Casimir bounds for Cu₃Ni₂ as an edge-capped cubane

Sites 1, 2 are Ni²⁺ (s = 1); sites 3, 4, 5 are Cu²⁺ (s = 1/2). H = Σ J Sᵢ·Sⱼ over 8 bonds (model values, cm⁻¹):
J = 40 on 1–5, 2–5
J = 30 on 3–4
J = 20 on 1–3, 1–4, 2–3, 2–4
J = 8 on 1–2
Bound E₀, the lowest of its 72 energies, by splitting H into solvable pieces.

Bounds are rounded outwards (lower ones down, upper ones up). Gaps come from the printed bounds.

If H is a sum of pieces, E₀ is at least the sum of their lowest eigenvalues. S(A) sums the spins on the sites A, so S(A)² = Σ s(s+1) + 2Σ Sᵢ·Sⱼ. Two such spins of sizes a and b, coupled to c (written a ⊗ b → c), have S(A)·S(B) = [c(c+1) − a(a+1) − b(b+1)]/2. Images are under the 4 symmetries generated by (3 4) and (1 2).

Minimizing each bond, E₀ ≥ −8×1×(1 + 1) − 4×20×(1/2)×(1 + 1) − 2×40×(1/2)×(1 + 1) − 30×(1/2)×(1/2 + 1) = −198.5. That would need S₁·S(2,3,4,5) = −2 − 3×1 = −5, below its minimum −3.5.

A star is a site with some of its neighbours. A linear program shares the couplings among stars:
  4 S₁·S(2,3,4,5) ≥ −4×1×(5/2 + 1) = −14; likewise S₂·S(1,3,4,5)
  15 S₃·S(1,2,4) ≥ −15×(1/2)×(5/2 + 1) = −26.25; likewise S₄·S(1,2,3)
  S₃·S(1,2) ≥ −(1/2)×(2 + 1) = −1.5; likewise S₄·S(1,2)
  36 S₅·S(1,2) ≥ −36×(1/2)×(2 + 1) = −54
Pairs in several pieces get their full J: 2×4 = 8 on 1–2; 15 + 4 + 1 = 20 on 1–3; 36 + 4 = 40 on 1–5; 2×15 = 30 on 3–4 (and pairs equivalent by symmetry). So E₀ ≥ −2×14 − 2×26.25 − 2×1.5 − 54 = −137.5. No weights do better: ⟨Sᵢ·Sⱼ⟩ = −1.25 on 1–2; −0.75 on 1–3, 1–4, 1–5, 2–3, 2–4, 2–5; −0.25 on 3–4 obeys all such inequalities at this energy. But it makes S(1,2,3,4)² = 5.5 + 2×(−1.25 − 4×0.75 − 0.25) = −3.5, below its minimum 0.

Adding triangles and tetrahedra:
  4 S(1,2,3,4)² ≥ 0
  11 S₃·S(1,2,4) ≥ −11×(1/2)×(5/2 + 1) = −19.25; likewise S₄·S(1,2,3)
  S₃·S(1,2) ≥ −(1/2)×(2 + 1) = −1.5; likewise S₄·S(1,2)
  40 S₅·S(1,2) ≥ −40×(1/2)×(2 + 1) = −60
Pairs in several pieces get their full J: 11 + 8 + 1 = 20 on 1–3; 2×11 + 8 = 30 on 3–4 (and pairs equivalent by symmetry). Subtract the squares' s(s+1) terms, 8×2 + 8×0.75 = 22. So E₀ ≥ −2×19.25 − 2×1.5 − 60 − 22 = −123.5. Bicliques such as S(1,2)·S(3,4,5) gain nothing.

S(A)², S(B)² and S(A)·S(B) commute, so mixed pieces are solvable too, bonded or not:
  20 S(1,2)·S(3,4) + 4 S(1,2)² + 15 S(3,4)² is least at 2 ⊗ 1 → 1: 20×(−3) + 4×6 + 15×2 = −6
  40 S₅·S(1,2) ≥ −40×(1/2)×(2 + 1) = −60
Subtract the squares' s(s+1) terms, 8×2 + 30×0.75 = 38.5. So E₀ ≥ −6 − 60 − 38.5 = −104.5.

Any state's mean energy bounds E₀ from above. A collinear state with 3, 4, 5 down frustrates 1–2, 3–4 and gives −2×20 − 4×10 + 7.5 + 8 = −64.5. In a coupled state Sᵢ acts as gᵢS(A) (projection theorem), with g = 1 at first. Joining A to B adds the energy K times the product S(A)·S(B), where K = Σ J gᵢgⱼ over the bonds between them:
  Align S(1,2) to 2: g = 1/2, inner bonds 8×1 = 8.
  Align S(3,4,5) to 3/2: g = 1/3, inner bonds 30×0.25 = 7.5.
  S(1,2) with S(3,4,5), 2 ⊗ 3/2 → 1/2: product (0.75 − 6 − 3.75)/2 = −4.5, K = 4×20×(1/3)×(1/2) + 2×40×(1/3)×(1/2) = 80/3, energy −120.
So E₀ ≤ 8 + 7.5 − 120 = −104.5, with S = 1/2.

method | certified E₀ | relative gap to −104.50
8 bonds | ≥ −198.50 | 90%
+ 31 stars | ≥ −137.50 | 32%
+ 6 triangles and tetrahedra | ≥ −123.50 | 18%
+ 6 bicliques | ≥ −123.50 | 18%
2 pieces as above | ≥ −104.50 | 0
SDP, ⟨O†O⟩ ≥ 0 for O linear in the spins (5 moments, <0.1 s) | ≥ −157.46 | 51%
SDP, O quadratic (16 moments, <0.1 s) | ≥ −104.5001 | <0.001%
collinear | ≤ −64.50 | 38%
coupled | ≤ −104.50 | 0

The bounds meet: E₀ = −104.5 cm⁻¹ exactly, and the coupled state minimizes every piece of the last split at once.